Effective mass along ∇x from the ground state's density, in a body-centred cubic lattice with space group I432

In the infinite continuum, H = −∇² + (∇²√ρ)/√ρ has ground state √ρ, where

ρ = 1 − 0.3 C₁ + 0.2 C₂
C₁ = cos 2x + cos 2y + cos 2z
C₂ = sin 3x sin 2y sin z − sin 3x sin y sin 2z + cyclic

For small k along ∇x the lowest band is φ|k|². Bound φ = m/m*, which is also a mean-field condensate's superfluid fraction at this density. “+ cyclic” adds the two images, under x → y → z → x, of all the terms before it in its sum.

Bounds and percentage ranges are rounded outwards (lower limits down, upper ones up). Percentages come from the printed numbers.

For periodic u, the state √ρ exp(iκ(x + u)) has energy κ²J, where J = ⟨ρ|∇(x + u)|²⟩ is a mean over the cell. The best u is exact to order κ², so φ = min J. Subdividing the cell proves 0.09 ≤ ρ ≤ 1.92, so φ ≥ 0.09. By Cauchy–Schwarz, any conserved current also gives a lower bound. A uniform one gives φ ≥ 1/⟨1/ρ⟩ ≥ 0.78, and straight streamlines (Leggett) the mean of each line's harmonic mean, φ ≥ 0.91. At fixed x, ρ averages to 1 − 0.3 cos 2x, so the best u(x) gives the harmonic mean of that, φ ≤ 0.954.

Any u has a residual r = ∇·ρ∇(x + u), and correcting it would lower J by exactly ⟨r (−∇·ρ∇)⁻¹ r⟩. Replacing ρ there by its extremes puts the minimum between J − R/0.09 and J − R/1.92, where R = ⟨r (−∇²)⁻¹ r⟩. These ten waves are needed, with −∇²f = tf:

wave | t | mean square
f₁ = sin 2x | 4 | 1/2
f₂ = cos 3x sin 2y sin z − cos 3x sin y sin 2z | 14 | 1/4
f₃ = cos 2x sin 3y sin z − cos 2x sin y sin 3z | 14 | 1/4
f₄ = cos x sin 3y sin 2z − cos x sin 2y sin 3z | 14 | 1/4
f₅ = cos x sin 2y sin z − cos x sin y sin 2z | 6 | 1/4
f₆ = sin 2x cos 2y + sin 2x cos 2z | 8 | 1/2
f₇ = sin 4x | 16 | 1/2
f₈ = cos 3x sin 3y sin 2z − cos 3x sin 2y sin 3z | 22 | 1/4
f₉ = cos 4x sin 3y sin z − cos 4x sin y sin 3z | 26 | 1/4
f₁₀ = cos 5x sin 2y sin z − cos 5x sin y sin 2z | 30 | 1/4

∇x·∇C₁ = −2 f₁ and ∇x·∇C₂ = 3 f₂ − 2 f₃ + f₄. So u = 0 has r = 0.6 f₁ + 0.6 f₂ − 0.4 f₃ + 0.2 f₄ and R = 0.6²×(1/2)/4 + 0.6²×(1/4)/14 + 0.4²×(1/4)/14 + 0.2²×(1/4)/14 ≈ 0.05500, giving 0.388 ≤ φ ≤ 0.972, which gains nothing from below. Next vary u in f₁.

−∇·(C₁∇f₁) = 4 f₆ + 4 f₇
−∇·(C₂∇f₁) = f₄ − f₅ − 3 f₈ + 4 f₉ − 5 f₁₀

With coefficient c₁, J = 1 − 0.6 c₁ + 2 c₁². Near its minimum, u = 0.15 f₁ has J ≈ 0.955 and
r = 0.6 f₂ − 0.4 f₃ + 0.17 f₄ + 0.03 f₅ + 0.18 f₆ + 0.18 f₇ + 0.09 f₈ − 0.12 f₉ + 0.15 f₁₀.
Then R ≈ 0.0133 (its largest parts being 48% from f₂, 21% from f₃ and 15% from f₆), so 0.80 ≤ φ ≤ 0.95. The best u has the symmetry of ∇x·∇ρ, and all such waves up to a cutoff give:

symmetrized waves in u | J ≤ | φ ≥ | φ ≤ | width/(1 − φ) | time
16 with t ≤ 14 | 0.944 | 0.916 | 0.943 | 46% | 0.7 ms
39 with t ≤ 26 | 0.9418 | 0.9321 | 0.9413 | 16% | 0.7 ms
94 with t ≤ 50 | 0.9410 | 0.9396 | 0.9409 | 2.2% | 2 ms
213 with t ≤ 86 | 0.940787 | 0.940687 | 0.940783 | 0.16% | 8 ms
379 with t ≤ 128 | 0.940778 | 0.940763 | 0.940777 | 0.024% | 15 ms

So 1.062951 ≤ m*/m ≤ 1.062967. Second order in ρ − 1 gives 1 − 0.05500, which is provably too high, by 7.1% to 7.2% of 1 − φ.

Changing the modulation gives:

ρ | second order | certified φ
1 − 0.15 C₁ + 0.1 C₂ | 0.9863 | [0.9861, 0.9862]
1 + 0.15 C₁ − 0.1 C₂ | 0.9863 | [0.9857, 0.9858]
1 + 0.2 C₂ | 0.9900 | [0.9896, 0.9897]
1 − 0.3 C₁ | 0.9550 | [0.9510, 0.9511]